Gap of a valence-bond solid of spin 3/2

An infinite chain repeats the sites A, B, of spins 3/2, 3/2. H = Σhᵢ has P(3) on AB and P(2) + 2P(3) on BA, where P(J) projects two neighbours on total spin J. Bound the bulk gap Δ.

All bounds are rounded outwards (lower ones down, upper ones up). The percentage width comes from the printed bounds, as does the percentage after “at least”, which is rounded down.

The ground state Ω has n = 1, 2 spin-½ singlets on AB, BA, which caps J at 2, 1, and is unique by the AKLT argument. With x = Sᵢ·Sᵢ₊₁:
AB: J = 0, 1, 2, 3 has x = −15/4, −11/4, −3/4, 9/4, so h = (4x + 15)(4x + 11)(4x + 3)/5760
BA: J = 0, 1, 2, 3 has x = −15/4, −11/4, −3/4, 9/4, so h = −(4x + 15)(4x + 11)(4x − 17)/1920

Upper bounds. The single mode ΣuᵢSᵢᶻΩ is orthogonal to Ω. Sᵢᶻ raises a bond's total spin J by at most 1, so the bond costs K|uᵢ − uᵢ₊₁|², with K the product of the top J's probability, the mean squared matrix element and the first penalty. Correlations are ⟨SᵢᶻSⱼᶻ⟩ = (Sᵢ+1)(Sⱼ+1)/3 times −n/(n+2) for each bond between.
bond | J: probability | squared element | K | −n/(n+2)
AB | 0: 1/6, 1: 5/12, 2: 5/12 | 2 → 3: 7/20 | 7/48 | −1/3
BA | 0: 3/8, 1: 5/8 | 1 → 2: 2/3 | 5/12 | −1/2
For uᵢ = (−1)ⁱ a cell has energy 9/4 and squared norm 25/3, so Δ ≤ 27/100. Optimizing a plane wave that alters Ω's matrix-product tensors on 1, 2, 3, 4 sites (7, 30, 94, 386 parameters, 0.6 s) gives Δ ≤ 0.254, 0.2266, 0.2254, 0.2253 at a phase per cell of 0. On 3 sites, waves with Sᶻ = 0, 1, 2 give 0.2254, 0.2254, 0.557.

On three sites the penalized spins of the two bonds overlap by 6j symbols. The lowest sectors of h₁ + h₂ with several states in which both bonds can be penalized:
sites | total spin | bond spins | overlaps | least nonzero level
ABA | 3/2 | 3 × 2,3 | [[√35/20,1/20]] | 400E³ − 1600E² + 1963E − 728 = 0, E = 0.7023
ABA | 5/2 | 3 × 2,3 | [[√10/5,1/5]] | 25E³ − 100E² + 113E − 28 = 0, E = 0.3429
ABA | 7/2 | 3 × 2,3 | [[√3/2,1/2]] | 3/2
BAB has the same least levels as ABA.
Over all sectors, listed or not, the nonzero levels are at least 0.3429 on ABA and BAB. As H² ≥ Σ(hᵢ + hᵢ₊₁)² − Σhᵢ², and h² is at most its largest weight times h, H² ≥ γH holds with γ, set by BA, equal to 0.3429 + 0.3429 − 2, which is not positive.

A short certificate, checked exactly:
on ABAB, 0.48{h₁,h₂} + {h₁,h₃} + 0.48{h₂,h₃} + 0.2P₁(3) + 0.46P₂(2) + 2.4P₂(3) + 0.2P₃(3) ≥ 0
on BABA, 0.52{h₁,h₂} + {h₁,h₃} + 0.52{h₂,h₃} + 0.2P₁(2) + 0.6P₁(3) + 0.48P₂(3) + 0.22P₃(2) + 0.76P₃(3) ≥ 0
More distant products are ≥ 0, so adding the translates gives H² ≥ 0.12H, and Δ ≥ 0.12.

Lower bounds. Let εₘ be the least nonzero level of m consecutive terms with open ends. Terms more than 1 apart commute, so their products are ≥ 0, and ‖h‖ ≤ 2. Squaring the block and adding its translates, as Knabe did, then gives Δ ≥ (mεₘ − 2)/(m − 1), which no length below makes positive. Gosset and Mozgunov's weights j(m + 1 − j) on the terms give (28/27)(ε₆ − 3/14) at m = 6. More flexibly, a semidefinite program makes Σᵢⱼhᵢhⱼ/(m − |i − j|) − γΣhᵢ/m + Y⊗1 − 1⊗Y ≥ 0 on the block, where Y acts on the excited states of m − 1 terms, within each total spin. Over all translates Y cancels and only distant products are missing, so H² ≥ γH and Δ ≥ γ.
m | largest matrix | εₘ ≥ | its total spin and sites | Gosset–Mozgunov | unknowns in Y | γ | seconds
2 | 4 | 0.3429 | 5/2, ABA | none | 3 | fails (≈ −0.34) | 0.03
3 | 11 | 0.3103 | 3, ABAB | none | 34 | 0.140 | 0.1
4 | 36 | 0.2777 | 5/2, ABABA | none | 371 | 0.2201 | 0.4
5 | 120 | 0.2640 | 3, ABABAB | none | 4316 | 0.2240 | 21
6 | 426 | 0.2571 | 5/2, ABABABA | 0.0444 | – | not run | 1

What mattered at m = 4. Each version of that inequality is limited by a worst block state (uncertified), whose products at distance 0, 1, … add up to about the best γ, in units of its energy. With Y = 0 it has 17, 33, 33, 17% of its energy on successive terms (averaged over degenerate states), whereas Y forces equal shares, on average over where the block starts.
version | % of its energy in the leading parts of h | products by distance | γ
Y = 0 | AB(3): 51, BA(2): 48, BA(3): 1 | 1.0103, −1.0336, 0.0987, 0.0008 | 0.0762
no products beyond distance 1 | AB(3): 51, BA(2): 47, BA(3): 2 | 1.017, −1.025 | none
full | AB(3): 51, BA(2): 48, BA(3): 1 | 1.008, −0.892, 0.102, 0.002 | 0.2201

So 0.2240 ≤ Δ ≤ 0.2253, a width of 0.58% of the upper bound. The bound from the best explicit u above is too high by at least 19%.